Inner projections for two particles on a sphere around a magnetic monopole, with softened dipolar repulsion

Two charged particles on a sphere that is pierced evenly by three flux quanta have H = ½(π₁² + π₂²) + V, with V = 30/(1 + r³) along the chord r, for unit radius. The π are kinetic momenta, every Landau level is kept, and there is no Zeeman term. E is the lowest level with total angular momentum 0, whose states are spatially antisymmetric.

Bounds are rounded outwards (lower ones down, upper ones up). Gaps come from the printed numbers.

Write the state as f(r) times the free state in the lowest Landau level. On f, H = 3/2 + K + V, and means ⟨…⟩ have the weight r⁷ on [0, 2]. Here Krᵏ = ¼k(k + 8) rᵏ − k(k + 6) rᵏ⁻², so Kr² = −16 + 5r² and Kr³ = −27r + (33/4)r³. Its levels are 0, 5, 12, … ⟨Krᵏ⟩ = 0 and ⟨r⟩ = 16/9 give ⟨r²⟩ = 16/5, ⟨r³⟩ = 64/11, ⟨r⁴⟩ = 32/3, ⟨r⁵⟩ = 256/13, ⟨r⁶⟩ = 256/7, ⟨r⁷⟩ = 1024/15, ⟨r⁸⟩ = 128 and ⟨r⁹⟩ = 4096/17.

Schwarz's inequality gives V ≥ |g⟩⟨g|/⟨g²/V⟩ for any g. Choosing g = (K − ε)f makes this weaker repulsion solvable: it lifts as many of K's levels above ε as the quadratic form G = ⟨fg⟩ + ⟨g²/V⟩ has negative directions. Try f = 1, with Kf = 0 and 1/V = (1 + r³)/30:
⟨(1 + r³)f²⟩ = ⟨1 + r³⟩ = 1 + 64/11 = 75/11.
So G = (5/22)ε² − ε, negative from 0 to 4.400. Hence E − 3/2 ≥ 4.400.

At ε = 4.43, one level must be lifted:
f = 1 + 9.5r² + 1.7r³
g = −156.43 − 45.9r + 5.415r² + 6.494r³
⟨fg⟩ ≈ ⟨−156.43 − 45.9r − 1480.67r² − 695.487r³ − 26.5875r⁴ + 70.8985r⁵ + 11.0398r⁶⟩ ≈ −7506.35
⟨g²/V⟩ ≈ ⟨815.6782 + 478.6758r + 13.75577r² + 731.3845r³ + 459.7816r⁴ + 16.1001r⁵ − 82.88793r⁶ − 18.89423r⁷ + 2.344334r⁸ + 1.405735r⁹⟩ ≈ 7504.99.
G ≈ −1.36 < 0, so E − 3/2 ≥ 4.43. Bazley's projection on 1, 2, 4 and 8 of K's eigenfunctions gives 4.400, 4.43033, 4.430813 and 4.430825831.

Building f from the first n of 1, r², r³, …, with Rayleigh–Ritz in the same, encloses E − 3/2. Gaps are relative to V's shift of this level, about 4.43.
n | lower | upper | gap | time
2 | 4.4303 | 4.4315 | 0.027% | 10 ms
3 | 4.43076 | 4.43087 | 0.0025% | 10 ms
4 | 4.4308248 | 4.4308261 | 2.9×10⁻⁵% | 20 ms
6 | 4.430825791 | 4.430825840 | 1.1×10⁻⁶% | 20 ms
So, with Bazley's lower bound, 5.930825831 ≤ E ≤ 5.930825840.